From D towards DQG, one inequality at a time: triplet InN, (4e, 5o)

The bond length is set to 2.09 Å. H is the Coulomb Hamiltonian of 4 electrons in the 5 natural orbitals of a ³A₂ CASSCF/def2-SVP (core potential on In) solution, with 12 inner orbitals (7 a₁, 1 a₂, 2 b₁, 2 b₂) kept full. This finite model is defined by its integrals in double precision, and its lower bounds say nothing about the continuum.

Orbitals (C2v labels; main atomic weights):
1 (a₁): σ on In; In 5s 83%, In 5p 14%
2 (b₁), 3 (b₂): N 2pπ
4 (b₁), 5 (b₂): In 5pπ

The determinant Φ with occupations |21100⟩ and unpaired spins up lies at −243.5342 hartree. E is H's lowest triplet eigenvalue, in millihartree (mEh) from there, and −E will be called the correlation energy. Starting from the D lower bound, how much does each short violated inequality of type Q or G buy?

Energy bounds are rounded outwards (lower ones down, upper ones up). The gaps and percentages that follow come from the printed numbers.

⟨H⟩ is linear in the one- and two-electron density matrices (the moments), so its minimum under conditions that every state obeys is a lower bound, here certified in interval arithmetic. The minimizing moments are called the optimum. With annihilators a, occupations n = a†a and their total N, ⟨B†B⟩ ≥ 0 for any linear combination B of monomials aa (D), a†a† (Q) or a†a (G). With S_z = S = 1, the sum rules are ⟨X(N↑ − 3)⟩ = ⟨X(N↓ − 1)⟩ = ⟨XS₊⟩ = 0 for X = 1 or a†a.

Full CI (12 ³A₂ functions) gives a state Ψ with the leading weights |21100⟩ 0.952, |01120⟩ 0.023, |01102⟩ 0.023, |02110⟩ 0.00094, |01201⟩ 0.00094 and occupations 1.905, 1.001, 1.001, 0.047, 0.047. Ψ proves E ≤ −24.6545 and is numerically exact, so a lower bound's gap to that is its own slack. D gives E ≥ −496.6, a gap of 1914% of the correlation energy, and DQG gives E ≥ −24.7197 (0.26%, in 0.2 s). Each step below finds a few monomials that expose a violation in the last optimum, imposes the condition on all their combinations (a small block of its matrix), and minimizes again. Progress is given as a share of the way from D to DQG. Moments are uncertified, and those of the D optimum include the occupations 2.000, 0.994, 0.994, 0.006, 0.006.

Step 1. The optimum violates Q on orbital 1 [σ on In]. For B = a†₁↑a†₁↓, B†B = (1−n₁↑)(1−n₁↓) = 1 − n₁↑ − n₁↓ + n₁↑n₁↓ has the mean 0.048 in Ψ, but −1.000 in that optimum. Then E ≥ −293.5, up by 203.1, and 43% of the way.

Step 2. The optimum violates Q on orbitals 2, 3 [N 2pπ]. For B = a†₂↑a†₃↑, B†B = (1−n₂↑)(1−n₃↑) = 1 − n₂↑ − n₃↑ + n₂↑n₃↑ has the rounded mean 0.000 in Ψ, but −0.415 in that optimum. Then E ≥ −207.5, up by 86.0, and 61% of the way.

Step 3. The optimum violates G on orbitals 2, 3 [N 2pπ] and 4 [In 5pπ]. Take B₁ = a†₄↑a₃↑ and B₂ = a†₂↑a₃↑.
rounded mean of | Ψ | after step 2
B₁†B₁ = n₃↑(1−n₄↑) = n₃↑ − n₃↑n₄↑ | 0.976 | 0.309
B₂†B₂ = (1−n₂↑)n₃↑ = n₃↑ − n₂↑n₃↑ | 0.000 | 0.109
B₁†B₂ = −n₃↑a†₂↑a₄↑ | 0.005 | −0.675
For B = B₁ + B₂, the last column gives ⟨B†B⟩ = 0.309 + 0.109 − 2×0.675 = −0.932, against 0.986 in Ψ. Then E ≥ −199.0, up by 8.5, and 63% of the way.

Step 4. The optimum violates G on orbitals 2, 3 [N 2pπ] and 5 [In 5pπ]. Take B₁ = a†₅↑a₂↑ and B₂ = a†₃↑a₂↑.
rounded mean of | Ψ | after step 3
B₁†B₁ = n₂↑(1−n₅↑) = n₂↑ − n₂↑n₅↑ | 0.976 | 0.019
B₂†B₂ = n₂↑(1−n₃↑) = n₂↑ − n₂↑n₃↑ | 0.000 | −0.019
B₁†B₂ = −n₂↑a†₃↑a₅↑ | 0.005 | −0.749
The last column's −0.019 for B₂ is already impossible, and the cross term makes it worse. For B = B₁ + B₂, ⟨B†B⟩ = 0.019 − 0.019 − 2×0.749 = −1.498, against 0.986 in Ψ. Then E ≥ −163.7, up by 35.3, and 71% of the way.

Step 5. The optimum violates Q on orbitals 2, 3 [N 2pπ] and 5 [In 5pπ]. Take B₁ = a†₂↑a†₅↑ and B₂ = a†₂↑a†₃↑.
rounded mean of | Ψ | after step 4
B₁†B₁ = (1−n₂↑)(1−n₅↑) = 1 − n₂↑ − n₅↑ + n₂↑n₅↑ | 0.000 | 0.199
B₂†B₂ = (1−n₂↑)(1−n₃↑) = 1 − n₂↑ − n₃↑ + n₂↑n₃↑ | 0.000 | 0.000
B₁†B₂ = −(1 − n₂↑)a†₃↑a₅↑ | 0.000 | 0.429
In the last column B₂ has a mean square of about zero, which by Cauchy–Schwarz leaves no room for such a cross term. For B = B₁ − B₂, ⟨B†B⟩ = 0.199 + 0.000 − 2×0.429 = −0.659, against 0.000 in Ψ. Then E ≥ −142.4, up by 21.3, and 75% of the way.

Step 6. The optimum violates G on orbitals 3 [N 2pπ] and 4 [In 5pπ]. For B = a†₃↑a₄↓, B†B = (1−n₃↑)n₄↓ = n₄↓ − n₃↑n₄↓ has the rounded mean 0.000 in Ψ, but −0.519 in that optimum. Then E ≥ −141.9, up by 0.5, and 75% of the way.

Step 7. The optimum violates G on orbitals 1 [σ on In] and 3 [N 2pπ]. For B = a†₁↑a₃↓, B†B = (1−n₁↑)n₃↓ = n₃↓ − n₁↑n₃↓ has the mean 0.001 in Ψ, but −0.401 in that optimum. Then E ≥ −141.8, up by 0.1, and 75% of the way.

Step 8. The optimum violates G on orbitals 2, 3 [N 2pπ] and 4 [In 5pπ]. Take B₁ = a†₃↑a₂↑ and B₂ = a†₃↑a₄↑.
rounded mean of | Ψ | after step 7
B₁†B₁ = n₂↑(1−n₃↑) = n₂↑ − n₂↑n₃↑ | 0.000 | 0.022
B₂†B₂ = (1−n₃↑)n₄↑ = n₄↑ − n₃↑n₄↑ | 0.000 | −0.025
B₁†B₂ = (1 − n₃↑)a†₂↑a₄↑ | 0.000 | −0.442
The last column's −0.025 for B₂ is already impossible, and the cross term makes it worse. For B = B₁ + B₂, ⟨B†B⟩ = 0.022 − 0.025 − 2×0.442 = −0.887, against 0.000 in Ψ. Then E ≥ −123.4, up by 18.4, and 79% of the way.

Step 9. The optimum violates G on orbitals 1 [σ on In] and 2 [N 2pπ]. For B = a†₁↑a₂↓, B†B = (1−n₁↑)n₂↓ = n₂↓ − n₁↑n₂↓ has the mean 0.001 in Ψ, but −0.267 in that optimum. Then E ≥ −122.4, up by 1.0, and 79% of the way.

Step 10. The optimum violates G on orbitals 3 [N 2pπ] and 4 [In 5pπ]. For B = a†₄↑a₃↓, B†B = n₃↓(1−n₄↑) = n₃↓ − n₃↓n₄↑ has the mean 0.001 in Ψ, but −0.270 in that optimum. Then E ≥ −121.7, up by 0.7, and 79% of the way.

Some later steps, taken in the same way:
step | type | the block's lowest eigenvalue | E ≥ | of the way | gap over −E
15 | G | −0.29 | −38.4 | 97% | 56%
20 | Q | −0.030 | −27.4 | 99.4% | 11%
30 | G | −0.0042 | −25.1 | 99.9% | 1.8%
40 | G | −0.00062 | −24.9 | 99.96% | 1.0%

At step 10, withdrawing the block of step 1, 2, 3, 4, 5, 6, 7, 8, 9 or 10 would cost 0.1, under 0.1, 8.2, under 0.1, 31.5, under 0.1, 1.6, 13.5, 1.6 or 0.7 mEh. After step 40, the whole matrices still have an eigenvalue of −0.00058 in Q and −0.0013 in G.